Four strictly correlated electrons in a row of three model atoms

On a continuous line, the density ρ is a sum of normalized peaks, with weights 0.5 for exp(−|x|), 2.5 for exp(−2|x − 3|) and 1 for exp(−1.5|x − 8|). Pairs at distance d repel with w = 1/(d + 1). V is the least mean repulsion of any plan, a joint distribution of the four positions with density ρ.

Bounds on the repulsion are rounded outwards (lower ones down, upper ones up), but the terms of a sum to the nearest. Gaps come from the printed numbers.

Let N(x) be the mean number to the left of x. For falling, convex w, Seidl's plan is optimal (Colombo, De Pascale and Di Marino): draw t uniformly from (0, 1), and put the electrons where N(x) = t, t + 1, t + 2 and t + 3. It keeps the count in every interval as steady as whole numbers allow. Here the electrons' territories meet at x = 2.56, 3.12 and 5.44.

To bound its energy, cut t into K equal slices. Since w is convex, a pair's mean repulsion in a slice is at least w at its mean distance (Jensen), and at most the chord of w there, drawn across all distances that the positions' ranges allow (w at the least, if they are unbounded). For K = 5, with the chords from unrounded positions:
t | ranges of the positions | mean positions | repulsion ≥ | ≤
0 to 0.2 | −∞ to −0.23, 2.56 to 2.72, 3.12 to 3.23, 5.44 to 7.39 | −1.22806, 2.64533, 3.17096, 6.78621 | 0.2052 + 0.1852 + 0.1109 + 0.6555 + 0.1945 + 0.2167 ≥ 1.568 | 1.737
0.2 to 0.4 | −0.23 to 0.78, 2.72 to 2.84, 3.23 to 3.37, 7.39 to 7.85 | 0.228, 2.785, 3.298, 7.647 | 0.2811 + 0.2457 + 0.1188 + 0.6609 + 0.1706 + 0.1870 ≥ 1.664 | 1.684
0.4 to 0.6 | 0.78 to 1.90, 2.84 to 2.94, 3.37 to 3.58, 7.85 to 8.15 | 1.42, 2.89, 3.47, 8.00 | 0.4049 + 0.3279 + 0.1319 + 0.6329 + 0.1637 + 0.1808 ≥ 1.842 | 1.889
0.6 to 0.8 | 1.90 to 2.33, 2.94 to 3.03, 3.58 to 3.93, 8.15 to 8.61 | 2.138, 2.984, 3.732, 8.354 | 0.5417 + 0.3855 + 0.1386 + 0.5721 + 0.1570 + 0.1779 ≥ 1.972 | 2.002
0.8 to 1 | 2.33 to 2.56, 3.03 to 3.12, 3.93 to 5.44, 8.61 to ∞ | 2.452, 3.070, 4.380, 9.278 | 0.6180 + 0.3415 + 0.1278 + 0.4329 + 0.1387 + 0.1695 ≥ 1.828 | 1.997

Averaging over the slices, with the last upper bound standing for V in gap/V:
K | V ≥ | V ≤ | gap/V | time
1 | 1.67 | 4.02 | 132% | 0.01 s
2 | 1.75 | 2.21 | 26% | 0.02 s
5 | 1.7748 | 1.8618 | 4.9% | 0.03 s
20 | 1.7832 | 1.7933 | 0.57% | 0.1 s
100 | 1.78421 | 1.78519 | 0.055% | 0.5 s
500 | 1.784291 | 1.784415 | 0.0069% | 2 s

The dual certificate is the Kantorovich potential u, whose slope at x is the leftward force from the other electrons when one is at x. With u(−∞) = 0, uncertified and from unrounded positions:
x | ρ | N(x) | the others | u′ | u
−3 | 0.012 | 0.012 | 2.6, 3.1, 5.8 | 0.05 | 0.40
−2 | 0.034 | 0.034 | 2.6, 3.1, 6.3 | 0.07 | 0.46
−1 | 0.093 | 0.092 | 2.6, 3.2, 6.9 | 0.10 | 0.54
0 | 0.26 | 0.253 | 2.8, 3.3, 7.5 | 0.14 | 0.66
1 | 0.14 | 0.431 | 2.9, 3.4, 7.9 | 0.22 | 0.83
2 | 0.37 | 0.635 | 3.0, 3.6, 8.2 | 0.43 | 1.15
3 | 2.5 | 1.738 | 2.2, 3.8, 8.4 | 0.02 | 1.57
4 | 0.34 | 2.827 | 2.4, 3.0, 8.7 | −0.37 | 1.16
5 | 0.056 | 2.981 | 2.5, 3.1, 10.2 | −0.18 | 0.90
6 | 0.044 | 3.021 | −2.5, 2.6, 3.1 | −0.13 | 0.75
7 | 0.17 | 3.111 | −0.8, 2.7, 3.2 | −0.09 | 0.64
8 | 0.75 | 3.500 | 1.5, 2.9, 3.5 | −0.08 | 0.56
9 | 0.17 | 3.888 | 2.4, 3.1, 4.2 | −0.07 | 0.48
10 | 0.037 | 3.975 | 2.5, 3.1, 4.9 | −0.06 | 0.42

Moving the peaks, with their shapes fixed (K = 200):
centres | V ≥ | V ≤
0, 1.5, 4 | 2.28121 | 2.28181
0, 2.25, 6 | 1.97725 | 1.97772
0, 4.5, 12 | 1.56074 | 1.56110
0, 6, 16 | 1.43815 | 1.43856